A moment hierarchy for spins 1/2 on a nonagonal antiprism

All 18 sites have spin s = 1/2. H = Σ J Sᵢ·Sⱼ over 36 bonds:
J = 1 on the path 1–2–…–18, 1–9, 1–10, 1–11, 2–11, 2–12, 3–12, 3–13, 4–13, 4–14, 5–14, 5–15, 6–15, 6–16, 7–16, 7–17, 8–17, 8–18, 9–18, 10–18
It has 262,144 states and 36 site symmetries. Enclose its ground-state energy E₀.

Bounds are rounded outwards (lower ones down, upper ones up), and μ is rounded up. Gaps and percentages come from the printed bounds.

Luttinger–Tisza. The matrix J has det(x − J) = x³(x + 2)²(x − 4)(x³ − 3x − 1)²(x³ − 9x − 9)². Its lowest eigenvalue is about −2.2267 (2-fold), so J + μ ⪰ 0 for μ = 2.227. Then H + ½Σ μSᵢ² is a sum of squares, and E₀ ≥ −½Σ μ s(s+1) = −½(18×2.227×0.75) ≥ −15.0323. With s² instead, unentangled states have ⟨H⟩ ≥ −5.0108.

Or split H into solvable pieces and their symmetry images, and add up the minima. S(A) sums the spins on the sites A:
  0.25 S₁·S(2,9) ≥ −0.25×(1/2)×(1 + 1) = −0.25 [18 images]
  0.25 S(1,2,11)² ≥ 0.25×(1/2)×(3/2) = 0.1875 [18 images]
Pairs in several pieces get their full J: 0.5 + 2×0.25 = 1 on 1–2; 2×0.5 = 1 on 1–10 (and pairs equivalent by symmetry). Subtract the squares' s(s+1) terms, 13.5×0.75 = 10.125. So E₀ ≥ −18×0.25 + 18×0.1875 − 10.125 = −11.25. Luttinger–Tisza's optimum would make 0.25 S(1,2,11)² ≈ 0.08, below its minimum.

Singlets on 1–11, 2–12, 3–13, 4–14, 5–15, 6–16, 7–17, 8–18, 9–10 give E₀ ≤ −9×0.75 = −6.75.

Matrix-product states of spin 0 keeping 10, 30, 100 and 126 multiplets (2 s) certify E₀ ≤ −8.7393, −8.8393, −8.8414 and −8.8414. From below, minimize ⟨H⟩ over moments that obey ⟨O†O⟩ ≥ 0 for O in a growing span of operators, and two commutator conditions that any ground state meets. Quadratics are Sᵢ·Sⱼ, Sᵢ×Sⱼ and the symmetric traceless tensors SᵢᵃSⱼᵇ. Gaps are relative to the best trial energy, −8.8414:
  the identity and the 18 spins, which is Luttinger–Tisza with the best μ (9 moments, <0.1 s): E₀ ≥ −15.0302, gap 70%
  + quadratics on the 36 bonds (75 moments, 0.1 s): E₀ ≥ −9.5872, gap 8.4%
  + quadratics on 72 pairs within distance 2 (198 moments, 0.2 s): E₀ ≥ −9.3591, gap 5.9%
  + quadratics on all 153 pairs (317 moments, 0.8 s): E₀ ≥ −9.1332, gap 3.3%
  + ⟨[H, Sᵢ·Sⱼ×Sₖ]⟩ = 0 (317 moments, 0.4 s): E₀ ≥ −9.1155, gap 3.1%
  + ⟨[O†, [H, O]]⟩ ≥ 0 (317 moments, 2 s): E₀ ≥ −9.0878, gap 2.8%
  + Sᵢ(Sⱼ·Sₖ) and Sᵢ·Sⱼ×Sₖ on connected sites (1064 moments, 5 s): E₀ ≥ −8.9228, gap 0.92%
So −0.49572 ≤ E₀/18 ≤ −0.49118. Entanglement gains at least −5.0108 + 8.8414 = 3.8306, and the enclosure's width, 0.0814, is 2.1% of that.

The quadratics gain 5.897 in reaching −9.1332. That bound falls to −9.2653 (2% of the gain lost) without Sᵢ·Sⱼ, falls to −9.3574 (4% of the gain lost) without Sᵢ×Sⱼ and falls to −9.1944 (1% of the gain lost) without the tensors.

Uncertified mean ⟨Sᵢ·Sⱼ⟩ in the last relaxation (trial state in brackets), for 135 of the 153 pairs:
  distance 1: −0.377 (−0.374) on 18 pairs like 1–2, −0.118 (−0.117) on 18 pairs like 1–10
  distance 2: 0.115 (0.114) on 18 pairs like 1–3, 0.110 (0.105) on 18 pairs like 1–12
  distance 3: −0.070 (−0.067) on 18 pairs like 1–4, −0.098 (−0.093) on 18 pairs like 1–13
  distance 4: 0.013 (0.011) on 18 pairs like 1–5
  distance 5: −0.088 (−0.079) on 9 pairs like 1–15
The pieces' gap of 27% arises as the trial state's unrounded correlations give 0.25 S₁·S(2,9) ≈ −0.19 against −0.25 and 0.25 S(1,2,11)² ≈ 0.26 against 0.1875.

With ⟨H⟩ at most the trial energy, quadratics and commutators certify that in any ground state ⟨Sᵢ·Sⱼ⟩, averaged over the 18 pairs like 1–10, is in [−0.204, −0.067], out of [−0.75, 0.25]. Likewise S(S+1) ≤ 1.8, so the total spin is 0.